Five particles on a line with contact forces, of masses 1, 1, 1, 1 and 1

In the 1D continuum (ħ = 1), five particles with masses 1, 1, 1, 1 and 1 have
H = p₁²/2 + p₂²/2 + p₃²/2 + p₄²/2 + p₅²/2 − 2δ(x₁₂) − δ(x₁₃) − δ(x₁₄) − 2δ(x₁₅) − δ(x₂₃) − δ(x₂₄) − 2δ(x₂₅) − 4δ(x₃₄) − 4δ(x₃₅) − 4δ(x₄₅).
E is the bottom of the spectrum at zero total momentum, with no exchange symmetry imposed. Here xᵢⱼ = xᵢ − xⱼ.

Final and intermediate bounds are rounded outwards (lower ones down, upper ones up). Percentage gaps come from the printed bounds.

1. Pairs. If the momentum k is conjugate to a separation x, the lowest level of ak² − gδ(x) is −g²/(4a). A sum of such terms is at least the sum of their minima, and repulsions can be dropped. If each particle splits its kinetic energy equally among its pairs, they get a = 1/4, 1/4, 1/4, 1/4, 1/4, 1/4, 1/4, 1/4, 1/4, 1/4, and E ≥ −(3·4/(1/4) + 4/(1/4) + 3·16/(1/4))/4 = −64.

2. Local energy. The kinks of ψ = exp(−(1/2)(2|x₁₂| + |x₁₃| + |x₁₄| + 2|x₁₅| + |x₂₃| + |x₂₄| + 2|x₂₅| + 4|x₃₄| + 4|x₃₅| + 4|x₄₅|)) cancel every δ. With the particles in a given order, ψ decays along each gap at a rate that sums the coefficients across it. Let Q = Σ (change of rate at a particle)²/(its mass). With rates in units of 1/2, Hψ/ψ = −(1/8)Q. Up to symmetry, with relative multiplicities marked ×, the orders are
12345 (×2): rates 6, 8, 14, 12; Q = 6² + 2² + 6² + 2² + 12² = 224
12354 (×2): rates 6, 8, 14, 10; Q = 6² + 2² + 6² + 4² + 10² = 192
12534 (×2): rates 6, 8, 12, 10; Q = 6² + 2² + 4² + 2² + 10² = 160
13245 (×2): rates 6, 14, 14, 12; Q = 6² + 8² + 2² + 12² = 248
13254 (×2): rates 6, 14, 14, 10; Q = 6² + 8² + 4² + 10² = 216
13425 (×2): rates 6, 14, 14, 12; Q = 6² + 8² + 2² + 12² = 248
13452 (×2): rates 6, 14, 14, 6; Q = 6² + 8² + 8² + 6² = 200
13524 (×2): rates 6, 14, 14, 10; Q = 6² + 8² + 4² + 10² = 216
13542: rates 6, 14, 14, 6; Q = 6² + 8² + 8² + 6² = 200
15234 (×2): rates 6, 14, 12, 10; Q = 6² + 8² + 2² + 2² + 10² = 208
15324 (×2): rates 6, 14, 14, 10; Q = 6² + 8² + 4² + 10² = 216
31245 (×2): rates 10, 14, 14, 12; Q = 10² + 4² + 2² + 12² = 264
31254 (×2): rates 10, 14, 14, 10; Q = 10² + 4² + 4² + 10² = 232
31425 (×2): rates 10, 14, 14, 12; Q = 10² + 4² + 2² + 12² = 264
31524: rates 10, 14, 14, 10; Q = 10² + 4² + 4² + 10² = 232
34125 (×2): rates 10, 12, 14, 12; Q = 10² + 2² + 2² + 2² + 12² = 256
By Barta's inequality a worst order, 31245, gives E ≥ −(1/8)·264 = −33.

3. The same ψ as a trial state. An order's weight is its relative multiplicity (1 unless marked) over the product of its rates:
Σ weights = 2/8064 + 2/6720 + 2/5760 + 2/14112 + 2/11760 + 2/14112 + 2/7056 + 2/11760 + 1/7056 + 2/10080 + 2/11760 + 2/23520 + 2/19600 + 2/23520 + 1/19600 + 2/20160 = 241/88200 ≤ 0.0027325,
Σ weights·Q = 448/8064 + 384/6720 + 320/5760 + 496/14112 + 432/11760 + 496/14112 + 400/7056 + 432/11760 + 200/7056 + 416/10080 + 432/11760 + 528/23520 + 464/19600 + 528/23520 + 232/19600 + 512/20160 ≥ 0.58086,
so E ≤ −(1/8)·0.58086/0.0027325 ≤ −26.57.

Result: −33 ≤ E ≤ −26.57. Relative to the trial state's total binding, 26.57, the gaps are 141% (equal shares) and 24.2% (local energy). Orders equivalent to 31245 hold 3.1% of ψ², and those equivalent to 12534, with the largest weight, hold 12.7%.

The same argument bounds each pair of fragments. Their largest Q add up to one of these values, each shown for one split:
2345 and 1: 9² + 2² + 1² + 10² = 186
1245 and 3: 6² + 3² + 1² + 8² = 110
1234 and 5: 6² + 2² + 2² + 6² = 80
345 and 12: 8² + 8² + 2² + 2² = 136
245 and 13: 5² + 1² + 6² + 1² + 1² = 64
234 and 15: 5² + 5² + 2² + 2² = 58
124 and 35: 3² + 3² + 4² + 4² = 50
So the break-up threshold is at least −(1/8)·186 = −23.25, and the cluster is bound by at least 3.32.

Second case. Five particles with masses 1, 1, 1, 1 and 1 have
H = p₁²/2 + p₂²/2 + p₃²/2 + p₄²/2 + p₅²/2 − 3δ(x₁₂) − 2δ(x₁₃) − 2δ(x₁₄) + δ(x₁₅) − 2δ(x₂₃) − 2δ(x₂₄) + δ(x₂₅) − 4δ(x₃₄) − 4δ(x₃₅) − 4δ(x₄₅).

1. Pairs. If each particle splits its kinetic energy equally among its attractive pairs, they get a = 1/3, 7/24, 7/24, 7/24, 7/24, 1/4, 3/8, 3/8, and E ≥ −(9/(1/3) + 4·4/(7/24) + 16/(1/4) + 2·16/(3/8))/4 = −4855/84 ≥ −57.80.

2. Local energy. The kinks of ψ = exp(−(1/2)(3|x₁₂| + 2|x₁₃| + 2|x₁₄| − |x₁₅| + 2|x₂₃| + 2|x₂₄| − |x₂₅| + 4|x₃₄| + 4|x₃₅| + 4|x₄₅|)) cancel every δ. With rates in units of 1/2, Hψ/ψ = −(1/8)Q. Up to symmetry, with relative multiplicities marked ×, the orders are
12345 (×2): rates 6, 6, 10, 6; Q = 6² + 4² + 4² + 6² = 104
12354 (×2): rates 6, 6, 10, 12; Q = 6² + 4² + 2² + 12² = 200
12534 (×2): rates 6, 6, 16, 12; Q = 6² + 10² + 4² + 12² = 296
13245 (×2): rates 6, 14, 10, 6; Q = 6² + 8² + 4² + 4² + 6² = 168
13254 (×2): rates 6, 14, 10, 12; Q = 6² + 8² + 4² + 2² + 12² = 264
13425 (×2): rates 6, 14, 14, 6; Q = 6² + 8² + 8² + 6² = 200
13452 (×2): rates 6, 14, 14, 6; Q = 6² + 8² + 8² + 6² = 200
13524 (×2): rates 6, 14, 14, 12; Q = 6² + 8² + 2² + 12² = 248
13542: rates 6, 14, 14, 6; Q = 6² + 8² + 8² + 6² = 200
15234 (×2): rates 6, 14, 16, 12; Q = 6² + 8² + 2² + 4² + 12² = 264
15324 (×2): rates 6, 14, 14, 12; Q = 6² + 8² + 2² + 12² = 248
31245 (×2): rates 12, 14, 10, 6; Q = 12² + 2² + 4² + 4² + 6² = 216
31254 (×2): rates 12, 14, 10, 12; Q = 12² + 2² + 4² + 2² + 12² = 312
31425 (×2): rates 12, 14, 14, 6; Q = 12² + 2² + 8² + 6² = 248
31524: rates 12, 14, 14, 12; Q = 12² + 2² + 2² + 12² = 296
34125 (×2): rates 12, 16, 14, 6; Q = 12² + 4² + 2² + 8² + 6² = 264
By Barta's inequality the worst order, 31254, gives E ≥ −(1/8)·312 = −39.

3. The same ψ as a trial state.
Σ weights = 2/2160 + 2/4320 + 2/6912 + 2/5040 + 2/10080 + 2/7056 + 2/7056 + 2/14112 + 1/7056 + 2/16128 + 2/14112 + 2/10080 + 2/20160 + 2/14112 + 1/28224 + 2/16128 ≤ 0.0039884,
Σ weights·Q = 208/2160 + 400/4320 + 592/6912 + 336/5040 + 528/10080 + 400/7056 + 400/7056 + 496/14112 + 200/7056 + 528/16128 + 496/14112 + 432/10080 + 624/20160 + 496/14112 + 296/28224 + 528/16128 ≥ 0.79052,
so E ≤ −(1/8)·0.79052/0.0039884 ≤ −24.77.

Result: −39 ≤ E ≤ −24.77. Relative to the trial state's total binding, 24.77, the gaps are 133% (equal shares) and 57.4% (local energy). Orders equivalent to 31254 hold 2.5% of ψ², and those equivalent to 12345, with the largest weight, hold 23.2%.

The same argument bounds each pair of fragments. Their largest Q (0 for one without attraction) add up to one of these values, each shown for one split:
2345 and 1: 10² + 1² + 1² + 10² = 202
1245 and 3: 4² + 2² + 6² + 8² = 120
1234 and 5: 8² + 3² + 3² + 8² = 146
245 and 13: 1² + 5² + 6² + 2² + 2² = 70
234 and 15: 6² + 6² = 72
125 and 34: 2² + 4² + 2² + 4² + 4² = 56
124 and 35: 5² + 5² + 4² + 4² = 82
So the break-up threshold is at least −(1/8)·202 = −25.25, which is too low for −24.77 to prove binding.

Third case. Five particles with masses 1, 1, 1, 1 and 1 have
H = p₁²/2 + p₂²/2 + p₃²/2 + p₄²/2 + p₅²/2 − 3δ(x₁₂) − 6δ(x₁₅) − 6δ(x₂₅) − 2δ(x₃₄) − 4δ(x₃₅) − 4δ(x₄₅).

1. Pairs. If each particle splits its kinetic energy equally among its attractive pairs, they get a = 1/2, 3/8, 3/8, 1/2, 3/8, 3/8, and E ≥ −(9/(1/2) + 2·36/(3/8) + 4/(1/2) + 2·16/(3/8))/4 = −455/6 ≥ −75.84.

2. Local energy. The kinks of ψ = exp(−(1/2)(3|x₁₂| + 6|x₁₅| + 6|x₂₅| + 2|x₃₄| + 4|x₃₅| + 4|x₄₅|)) cancel every δ. With rates in units of 1/2, Hψ/ψ = −(1/8)Q. Up to symmetry, with relative multiplicities marked ×, the orders are
12345 (×2): rates 9, 12, 18, 20; Q = 9² + 3² + 6² + 2² + 20² = 530
12354 (×2): rates 9, 12, 18, 6; Q = 9² + 3² + 6² + 12² + 6² = 306
12534 (×2): rates 9, 12, 8, 6; Q = 9² + 3² + 4² + 2² + 6² = 146
13245 (×2): rates 9, 15, 18, 20; Q = 9² + 6² + 3² + 2² + 20² = 530
13254 (×2): rates 9, 15, 18, 6; Q = 9² + 6² + 3² + 12² + 6² = 306
13425 (×2): rates 9, 15, 17, 20; Q = 9² + 6² + 2² + 3² + 20² = 530
13452 (×2): rates 9, 15, 17, 9; Q = 9² + 6² + 2² + 8² + 9² = 266
13524 (×2): rates 9, 15, 15, 6; Q = 9² + 6² + 9² + 6² = 234
13542: rates 9, 15, 15, 9; Q = 9² + 6² + 6² + 9² = 234
15234 (×2): rates 9, 17, 8, 6; Q = 9² + 8² + 9² + 2² + 6² = 266
15324 (×2): rates 9, 17, 15, 6; Q = 9² + 8² + 2² + 9² + 6² = 266
31245 (×2): rates 6, 15, 18, 20; Q = 6² + 9² + 3² + 2² + 20² = 530
31254 (×2): rates 6, 15, 18, 6; Q = 6² + 9² + 3² + 12² + 6² = 306
31425 (×2): rates 6, 15, 17, 20; Q = 6² + 9² + 2² + 3² + 20² = 530
31524: rates 6, 15, 15, 6; Q = 6² + 9² + 9² + 6² = 234
34125 (×2): rates 6, 8, 17, 20; Q = 6² + 2² + 9² + 3² + 20² = 530
By Barta's inequality a worst order, 12345, gives E ≥ −(1/8)·530 = −66.25.

3. The same ψ as a trial state.
Σ weights = 2/38880 + 2/11664 + 2/5184 + 2/48600 + 2/14580 + 2/45900 + 2/20655 + 2/12150 + 1/18225 + 2/7344 + 2/13770 + 2/32400 + 2/9720 + 2/30600 + 1/8100 + 2/16320 = 25/11664 ≤ 0.0021434,
Σ weights·Q = 1060/38880 + 612/11664 + 292/5184 + 1060/48600 + 612/14580 + 1060/45900 + 532/20655 + 468/12150 + 234/18225 + 532/7344 + 532/13770 + 1060/32400 + 612/9720 + 1060/30600 + 234/8100 + 1060/16320 = 1235/1944 ≥ 0.63528,
so E ≤ −(1/8)·0.63528/0.0021434 ≤ −37.04.

Result: −66.25 ≤ E ≤ −37.04. Relative to the trial state's total binding, 37.04, the gaps are 105% (equal shares) and 78.9% (local energy). Orders equivalent to 12345 hold 2.4% of ψ², and those equivalent to 12534, with the largest weight, hold 18.0%.

The same argument bounds each pair of fragments. Their largest Q add up to one of these values, each shown for one split:
2345 and 1: 6² + 6² + 2² + 14² = 272
1245 and 3: 9² + 3² + 4² + 16² = 362
1234 and 5: 3² + 3² + 2² + 2² = 26
345 and 12: 6² + 2² + 8² + 3² + 3² = 122
245 and 13: 6² + 4² + 10² = 152
234 and 15: 2² + 2² + 6² + 6² = 80
125 and 34: 9² + 3² + 12² + 2² + 2² = 242
124 and 35: 3² + 3² + 4² + 4² = 50
So the break-up threshold is at least −(1/8)·362 = −45.25, which is too low for −37.04 to prove binding.